A moment bootstrap for the Kondo–Hubbard model on the square lattice with flux π at n = 1

Spin-½ electrons move on an infinite two-dimensional lattice with sites A and B in each cell. Each site i also has a localized spin ½, labelled i′. Each cell's bonds, with the far end's cell offset in brackets, are of two types:
  α: A–B, B–A(1,0), with t = 1
  β: A–A(0,1), with t = 1; B–B(0,1), with t = −1
Each site has four bonds.

  H = −Σ_bonds t T_ij + Σ_sites [(U/2) q_i² + J_K S_i·S_i′],

with T_ij = Σ_σ (c†_iσ c_jσ + h.c.), q_i = n_i − 1 and S_i the spin at i. Here U = 12 and J_K = 6. There is n = 1 electron per site, and e is the ground-state energy per site. Which families of operators raise the lower bound on e most?

Bounds on e are rounded outwards (lower ones down, upper ones up). Gaps and percentages come from the rounded bounds.

For any operators O_a, the matrix ⟨O_a† O_b⟩ is positive semidefinite. The expectation values (moments) of a ground state averaged over the symmetries of H, particle–hole included, obey this. So the least energy of all symmetric moments that do, and that have the given density, is a lower bound, which a sum of squares certifies. Symmetries may change signs of c, so within a type a hopping on a bond of opposite t counts with a minus sign. Sites are named by position, so B10 is site B of cell (1,0). The equation of motion
  [c↑(A11), H] = −[c↑(B01) + c↑(A10) + c↑(B11) + c↑(A12)] + 12(n↓(A11) − ½) c↑(A11) + 3(S(A11′)·σ c(A11))↑
suggests which O to try, with σ the Pauli matrices.

Positive density matrices on single bonds, kept throughout, give e ≥ −4.94066. At that optimum the amplitudes g = ⟨c†_i↑ c_j↑⟩ around the unprimed orbital of a site have Σg² = 4 × 0.12495² ≈ 0.062, within Pauli's limit ⟨n↑⟩(1 − ⟨n↑⟩) = 0.500 × 0.500 ≈ 0.250. Operators are taken from windows: those of radius 0 to 2, counted in bonds, around the sites A00 A01 hold 2, 8 and 18 sites. Taking as O every c_i and c†_i in the largest window gains nothing at this precision. That optimum has Σg² = 4 × 0.1249² ≈ 0.062. The orbital is empty, spin up, spin down or doubly occupied with probabilities 0.023, 0.477, 0.477 and 0.023, for which Cauchy–Schwarz allows 0.477(√0.023 + √0.023)² ≈ 0.044, so no state has these moments. Adding b_iσ = (2n_i,−σ − 1)c_iσ and S_i′ c_i gives −4.66620. With windows of radius 0, 1 and 2 this bound is −4.94066, −4.66649 and −4.66620.

Upper bounds come from trial states. Uncorrelated sites, filled at random so as to minimize just the on-site terms, have energy −4.5. A Fermi sea among frozen local spins (hardly any net spin) gives e ≤ −1.76451. Separate strips holding 3/4 of the bonds, in matrix-product states of bond dimension 120, give e ≤ −4.57228. A gap is the distance from a lower bound to −4.57228, relative to the energy −4.5 + 4.57228 = 0.07228 gained over the uncorrelated sites.

Each round now tries every remaining family and keeps the best. One-site operators fill the window of radius 2, and the others that of radius 1, which has 9 bonds. Here a pair i, j is a bond; a triple i, j, k is any three connected sites; l is two bonds from i. Adjoints and all spin components are included, and an index may be primed. A ground state also has ⟨[H, O]⟩ = 0, which is tried for number-conserving O of low degree whose equation needs no new moments. Trials above a size limit were skipped. Each entry is the rise of the rounded lower bound, in percent of the distance 0.09392 from −4.66620 to the upper bound, and 0 stands for anything under 0.05.
family | new moments at first | round 1 | round 2 | round 3 | round 4
{n_i, n_i², S_i S_i′, S_i, c†_i c_j} | 243 | 0.3 | 0 | 0.1 | not tried
{c_i c_i, c_i c_j} | 39 | 0.3 | 0 | 0 | 0
q_i c_j | 70 | 0 | 0.3 | 0.4 | kept
S_i c_j | 253 | 72.2 | kept | kept | kept
c†_i c_j c_j | 69 | 0 | 0.1 | 0.2 | not tried
c†_i c_j c_k | 743 | 0 | 0.4 | kept | kept
c_i c_l | 42 | 0 | 0 | 0 | 0
q_i c_l | 116 | 0 | 0 | 0.1 | not tried
S_i c_l | 501 | 0 | 0.2 | not tried | not tried
⟨[H, O]⟩ = 0 | 0 | 0 | 0 | 0 | 0.2

In the ladder each row adds to those above it. The last columns are some uncertified means at one optimum. Sums and limits use their unrounded values.
added | moments | largest matrix | seconds for this solve alone | lower bound | gap | S_i·S_i′ | q_i² | T_ij on α | T_ij on β | Σg² | its Cauchy–Schwarz limit
bonds only | 48 | 10 | <0.1 | −4.94066 | 510% | −0.703 | 0.046 | 0.500 | 0.500 | 0.062 | 0.044
c_i | 57 | 18 | <0.1 | −4.94066 | 510% | −0.703 | 0.046 | 0.500 | 0.500 | 0.062 | 0.044
{b_i, S_i′ c_i} | 109 | 54 | <0.1 | −4.66620 | 130% | −0.733 | 0.011 | 0.166 | 0.166 | 0.007 | 0.011
S_i c_j | 362 | 90 | 0.5 | −4.59840 | 36% | −0.742 | 0.010 | 0.102 | 0.102 | 0.003 | 0.009
c†_i c_j c_k | 1310 | 186 | 5 | −4.59806 | 36% | −0.742 | 0.010 | 0.101 | 0.101 | 0.003 | 0.009
q_i c_j | 1446 | 204 | 6 | −4.59767 | 35% | −0.742 | 0.009 | 0.101 | 0.100 | 0.003 | 0.009
⟨[H, O]⟩ = 0 | 1446 | 204 | 7 | −4.59749 | 35% | −0.742 | 0.009 | 0.100 | 0.099 | 0.002 | 0.009

From the bound −4.59749 after round 4, leaving out S_i c_j costs 0.01801; {b_i, S_i′ c_i} costs 0.00403; c_i costs 0.00123; c†_i c_j c_k costs 0.00064; q_i c_j costs 0.00055; ⟨[H, O]⟩ = 0 costs 0.00018.

The gap 0.02521 of the best bound splits among the terms of H by the difference of their uncertified means (each T as on the first bond of its type):
term | coefficient per site | mean in the bound | in the best trial state | part of the gap
S_i·S_i′ | 6 | −0.74248 | −0.74462 | −0.013
q_i² | 6 | 0.00944 | 0.00695 | −0.015
T_ij on α bonds | −1 | 0.09990 | 0.04880 | 0.051
T_ij on β bonds | −1 | 0.09934 | 0.09747 | 0.002

Result: −4.59749 ≤ e ≤ −4.57228, a gap of 35%.